The mixture A₂B₂C in a one-dimensional trap, with contact forces

Two bosons A of mass 3, two bosons B of mass 3 and one particle C of mass 2 move in ℝ, each with p²/2m + ½mx² (ħ = ω = 1). A pair at distance r has V = δ(r) for AA, V = −δ(r) for AB, V = −2δ(r) for AC, V = 0 for BB and V = 2δ(r) for BC. E is the ground-state energy.

Bounds, including those on the pairs' levels, are rounded outwards (lower ones down, upper ones up). The gap and percentages come from the printed numbers.

The total mass is 6 + 6 + 2 = 14. Post's identity makes H − 1/2 a sum of pair terms ½wp² + ½kr² + V, with k = mm′/14 and w = (m + m′)²/(14mm′). For gδ(r) the lowest level is η√(wk), where 2Γ(¾ − η/2)/Γ(¼ − η/2) = −γ and γ = g/(w³k)^¼.
pair | number | k | w | √(wk) | γ | η | level ≥
AA | 1 | 9/14 | 2/7 | 0.4286 | 2.8577 | 1.1770 | 0.5044
AB | 4 | 9/14 | 2/7 | 0.42857 | −2.857738 | −4.05344 | −1.7372
AC | 2 | 3/7 | 25/84 | 0.357143 | −6.1344926 | −18.809365 | −6.7177
BB | 1 | 9/14 | 2/7 | 0.42857 | 0 | 0.50000 | 0.2142
BC | 2 | 3/7 | 25/84 | 0.35714 | 6.1345 | 1.33004 | 0.4750
So E ≥ 0.5 + 0.5044 − 4 × 1.7372 − 2 × 6.7177 + 0.2142 + 2 × 0.4750 = −18.2156.

The internal kinetic energy of A₂ and B₂ can be reshared, since any normalized mix of pᵢ − P/N, pⱼ − P′/N′ and two species' relative momentum is conjugate to r, with P and P′ their total momenta. A share s from N bosons of total mass M gives like pairs w = 4s/M, and n unlike pairs √w = Σ√(s(N − 1)²/Mn) + √((M + M′)²/14MM′n). A gives 0.012 (was 3/7) to AA, 0.263 (was 3/7) to AB and 0.725 (was 1/7) to AC; B gives 0.985 (was 3/7) to AB, 0.005 (was 3/7) to BB and 0.01 (was 1/7) to BC (90 ms to optimize).
pair | w, rounded down | √(wk) | γ | η | level ≥
AA | 0.012 × 2/3 ≥ 0.0080000 | 0.07171 | 41.75 | 1.4732 | 0.1056
AB | [√(0.263 × 1/24) + √(0.985 × 1/24) + √(1/14)]² ≥ 0.33008 | 0.46065 | −2.564525 | −3.25169 | −1.4979
AC | [√(0.725 × 1/12) + √(4/21)]² ≥ 0.46544 | 0.44663 | −4.386584 | −9.60813 | −4.2913
BB | 0.005 × 2/3 ≥ 0.0033333 | 0.04629 | 0 | 0.5000 | 0.0231
BC | [√(0.01 × 1/12) + √(4/21)]² ≥ 0.21650 | 0.30461 | 7.788 | 1.36344 | 0.4153
Now E ≥ 0.5 + 0.1056 − 4 × 1.4979 − 2 × 4.2913 + 0.0231 + 2 × 0.4153 = −13.1149.

From above take exp(−½Σar²), with a = 0.41 for AA, 1.4 for AB, 4.2 for AC, 0.91 for BB and −0.4 for BC. A pair has ⟨r²⟩ = (1/2)R and ⟨δ⟩ = 1/√(πR), where R is its resistance in a network of conductances a. Modes within A have stiffness 2 × 0.41 + 2 × 1.4 + 1 × 4.2 = 7.82 and within B have stiffness 2 × 1.4 + 2 × 0.91 − 1 × 0.4 = 4.22. Energies are rounded up.
pair | R | (1/4)a(1/m + 1/m′) | (1/4)kR | ⟨V⟩ | all such pairs
AA | 2/7.82 ≈ 0.25575 | 0.0684 | 0.0412 | 1.1157 | 1.2253
AB | (1/2)/7.82 + (1/2)/4.22 + 1/4.7158 ≈ 0.39448 | 0.2334 | 0.0634 | −0.8982 | −2.4056
AC | (1/2)/7.82 + 1/7.4667 ≈ 0.19787 | 0.8750 | 0.0213 | −2.5366 | −3.2806
BB | 2/4.22 ≈ 0.4739 | 0.1517 | 0.0762 | 0 | 0.2279
BC | (1/2)/4.22 + 1/2.560 ≈ 0.5091 | −0.0833 | 0.0546 | 1.5815 | 3.1056
With the centre of mass, E ≤ −0.6274.

So −13.1149 ≤ E ≤ −0.6274. The gap 12.4875 is 97% of the trial state's Σ|⟨V⟩| = 12.9, and resharing closed 29% of Post's. Gaussians of the unrounded widths overshoot the reshared levels by totals of 1.0591 for AA, 3.4892 for AB, 4.7281 for AC, 0.0549 for BB and 2.6542 for BC, leaving 0.5020 for the trial state's extra kinetic energy and rounding. Attraction wins, as E is below the free 2.5. Without the trap this state has internal energy −1.650 or less, so some of the atoms bind by themselves.

Changing only AB gives:
V for AB | A's share to AB | Post | reshared | upper
δ(r) | 0.009 | −9.250 | −4.152 | 3.711
−0.5δ(r) | 0.065 | −12.847 | −8.021 | 0.818
−2δ(r) | 0.623 | −39.254 | −29.260 | −7.218